Is there a gap in a chain of 4 species with biased exchange?

Each site of an infinite chain has the states |0⟩, |1⟩, |2⟩, |3⟩, and H = Σhᵢ, where hᵢ acts on 2 consecutive sites as P₁ + 2P₂ + P₃ + P₄ + 3P₅ + 3P₆ + (1/4)P₇, with orthogonal projectors on
P₁: |01⟩ − 4|10⟩
P₂: |02⟩ − 4|20⟩
P₃: |03⟩ − 4|30⟩
P₄: |12⟩ − 4|21⟩
P₅: |13⟩ − 4|31⟩
P₆: |23⟩ − 4|32⟩
P₇: the span of |11⟩, |22⟩, |33⟩
Bound Δ, the infimum of the positive spectrum over all finite defects and domain walls between zero-energy states.

All bounds are rounded outwards (lower ones down, upper ones up). The percentage width comes from the printed bounds, as does the percentage after “at least”, which is rounded down.

The moves conserve the counts N(1), N(2) and N(3). Up to period 3, the repeating pattern on which no term acts is 0.

Upper bounds. H maps a finite defect in such patterns only to other shapes and positions of it, and any positive level among these is at least Δ (z is the Bloch phase per step, tried at ±1). A search of hundreds of defects for low levels gave these examples:
- …000 2 000… only hops, in steps of 1. On it 17H = 34 − 8z − 8z⁻¹. At z = 1 this is 18/17.
- …000 1 000… only hops, in steps of 1. On it 17H = 17 − 4z − 4z⁻¹. At z = 1 this is 9/17.

On 3 sites, h₁+h₂ splits the strings on which it acts into connected classes. Those with the lowest nonzero levels are:
001 010 100 (and 1 more with this spectrum): [[1,−4,0], [−4,17,−4], [0,−4,16]]/17, eigenvalues 0, 13/17, 21/17
011 101 110 (and 3 more with this spectrum): [[21,−16,0], [−16,68,−16], [0,−16,81]]/68, characteristic polynomial 4624x³ − 11560x² + 8125x − 1317, eigenvalues 0.231, 0.902, 1.37
013 031 103 130 301 310: [[4,−12,−4,0,0,0], [−12,49,0,0,−4,0], [−4,0,17,−4,0,0], [0,0,−4,19,0,−12], [0,−4,0,0,17,−4], [0,0,0,−12,−4,64]]/17, characteristic polynomial x(17x − 13)(17x − 21)(289x³ − 2312x² + 5475x − 3372), eigenvalues 0, 13/17, 0.955, 21/17, 3.08, …
022 202 220: [[25,−32,0], [−32,136,−32], [0,−32,145]]/68, characteristic polynomial 4624x³ − 20808x² + 24697x − 4690, eigenvalues 0.233, 1.68, 2.59
111 (and 2 more with this spectrum): 1/2
113 131 311 (and 3 more with this spectrum): [[29,−48,0], [−48,204,−48], [0,−48,209]]/68, characteristic polynomial 4624x³ − 30056x² + 50005x − 10119, eigenvalues 0.234, 2.45, 3.82

A short certificate, checked exactly, is M = {h₁,h₂} + ΣᵢΣ_P aᵢ(P) g(P) Pᵢ ≥ 0, where h = Σg(P) P:
projector | g | a₁, a₂ | g − Σa
P₁ | 1 | 0.6, 0.23 | 0.17
P₂ | 2 | 1.2, 0.63 | 0.17
P₃ | 1 | 0.5, 0.33 | 0.17
P₄ | 1 | 0.4, 0.43 | 0.17
P₅, P₆ | 3 | 1.4, 1.43 | 0.17
P₇ | 1/4 | 0.04, 0.04 | 0.17
The anticommutators have total weight 1 at distance 1, as in H², and farther terms commute and have products ≥ 0. So the translates of M add up to at most H² − 0.17H, and Δ ≥ 0.17.

Lower bounds. Let εₘ be the least nonzero level of m consecutive terms with open ends. Terms more than 1 apart commute, so their products are ≥ 0, and ‖h‖ ≤ 3. Squaring the block and adding its translates, as Knabe did, then gives Δ ≥ (mεₘ − 3)/(m − 1), which no length below makes positive. More flexibly, a semidefinite program makes Σᵢⱼhᵢhⱼ/(m − |i − j|) − γΣhᵢ/m + Y⊗1 − 1⊗Y ≥ 0 on the block, where Y acts on the excited states of m − 1 terms, within each class of strings that they connect. Over all translates Y cancels and only distant products are missing, so H² ≥ γH and Δ ≥ γ.
m | largest matrix | εₘ ≥ | in the class of | unknowns in Y | γ | seconds
2 | 6 | 0.2309 | 011 | 9 | 0.194 | 0.08
3 | 24 | 0.2141 | 0112 | 126 | 0.222 | 0.2
4 | 60 | 0.2123 | 00112 | 1413 | 0.529411 | 2
5 | 180 | 0.2111 | 001123 | – | not run | 0.3

What mattered at m = 4. Each version of that inequality is limited by a worst block state (uncertified), whose products at distance 0, 1, … add up to about the best γ, in units of its energy. With Y = 0 it has 1, 6, 89, 4% of its energy on successive terms, whereas Y forces equal shares.
version | % of its energy in the leading parts of h | products by distance | γ
Y = 0 | P₇: 91, P₁: 6, P₄: 3, the rest: <1 | 0.317, −0.134, 0.001, ≈0 | 0.183
no products beyond distance 1 | P₃: 50, P₁: 50 | 1.000, −0.471 | 0.529411
full | P₃: 55, P₁: 45 | 1.000, −0.471, ≈0, ≈0 | 0.529411

So 0.529411 ≤ Δ ≤ 9/17, a width of under 0.001% of the upper bound. The level ε₅ ≤ 0.2112, with <1, 3, 94, 3, <1% of its energy on successive terms, lies at least 60% below Δ: the ends put it inside the bulk gap.